Ground state of 13 particles with the image-screened repulsion 1/r − 1/√(r² + 1) in a 2D harmonic trap

13 identical classical particles move in 2 dimensions, each with the energy U = ρ²/2 at distance ρ from the centre. Each of the 78 pairs adds v = 1/r − 1/√(r² + 1), with r the straight-line distance. Enclose the lowest energy E₀ over all configurations.

Bounds, including the cost of any other n, are rounded outwards (lower ones down, upper ones up). Gaps come from the printed bounds.

The tangent in r² at r = 1.69 gives v ≥ 0.18973 − 0.037558r² (rounded outwards). As Σ_pairs r² ≤ 13 Σρ², each particle is left with U − 0.488254ρ² ≥ 0, and E₀ ≥ 14.79. A regular 13-gon at ρ = 1.41 has the distances 0.675, 1.311, 1.87, 2.321, 2.637, 2.799. Unrounded, they give v = 0.6529, 0.1564, 0.06319, 0.03517, 0.02465, 0.02082, with U = 0.99405, so E₀ ≤ 25.32.

The best of 600 numerical descents (one mirror line), with its particles grouped by ρ, and with distances and energies from the unrounded positions:
particles | ρ | azimuths φ (°) | nearest r | ΣU | Σv within
4 | 0.63 to 0.64 | 49 140 230 320 | 0.9 | 0.81077 | 1.80534
9 | 1.47 to 1.61 | 0 39 80 119 160 199 240 279 320 | 0.97 to 1.04 | 10.67133 | 3.18831
Pairs between rows add 4.83859. The total, verified and rounded up, gives E₀ ≤ 21.3144.

Let K(x, x′) = Σ_m K_m(ρ, ρ′) cos m(φ − φ′). If each K_m is a positive semidefinite form in a few functions of ρ, then Σ_ij K, with i = j included, is a sum of squares. Subtracting it and sharing the one-body terms among the pairs gives E₀ ≥ 78 min [v − 2K(x, x′) + W(x) + W(x′)] with W = [U − K(x, x)]/12. With functions adapted to the trial configuration above, a semidefinite program picks K at sampled positions, and the minimum is then bounded rigorously on small cells, and far out by the growth of U. Its dual, the relaxed optimum, is a pair distribution that no configuration need have. The table gives its (uncertified) particle count and mean ρ in zones cut midway between the rows above. Gaps are relative to 13a|v′(a)| = 8.78, with a = 0.976 the median nearest distance.
functions for m = 0, 1, … | relaxed optimum | lower bound | gap | seconds
3 1 1 1 | 9.95 at 0.87, 3.05 at 1.78 | 17.05 | 49% | 4.1
4 2 2 1 1 | 4.08 at 0.65, 8.92 at 1.45 | 19.90 | 16% | 4.3
5 3 3 2 2 2 1 1 | 4.54 at 0.69, 8.46 at 1.54 | 21.104 | 2.4% | 4.8
6 5 4 4 4 3 3 2 2 1 1 1 | 3.99 at 0.64, 9.01 at 1.54 | 21.2993 | 0.17% | 6.1
8 7 6 6 5 5 5 4 4 3 3 2 2 2 1 1 1 | 4.01 at 0.64, 8.99 at 1.54 | 21.3068 | 0.087% | 10

A harmonic costs nothing on a thin ring where its own sum vanishes. On the trial's largest row, the unrounded angles give Σ_ij cos m(φ − φ′) = 0.0002, 2×10⁻⁷, 3×10⁻⁵, 0.03, 0.05, 4×10⁻⁵, 8×10⁻⁶, 0.02, 80.66, 0.02, 2×10⁻⁶, 0.0008, 0.3, 0.39 for m = 1 to 14. Of the best kernel's gap of 0.0076 (with shares from unrounded values), 14% is the trial's Σ_ij K, led by m = 1 (4%), m = 5 (4%) and m = 4 (3%). Passing from sampled positions to whole cells loses 64%, and the rest is pairs above the minimum.

The number n of particles with ρ < 1.0625 is 4 in the trial and 4.01 in the best kernel's relaxed optimum. Once n is fixed, pairs with two, one or no particles there can have separate minima. For n = 4 a new kernel gives 6 × 0.2703222 + 36 × 0.2733262 + 36 × 0.2735154 ≥ 21.3082. One more kernel is made for n = 0 to 3 together and one for n = 5 to 13 together (29 s in all), and each n takes the best bound from any kernel, the earlier ones included:
n | E, at least
0 to 1 | 21.6040
2 | 21.5038
3 | 21.3942
4 | 21.3082
5 | 21.3734
6 | 21.4539
7 to 13 | 21.5322
Every ground state thus has n = 4, and any other n costs at least 0.059 more. In all, 21.3082 ≤ E₀ ≤ 21.3144, a gap of 0.071% against the tangent's 74%.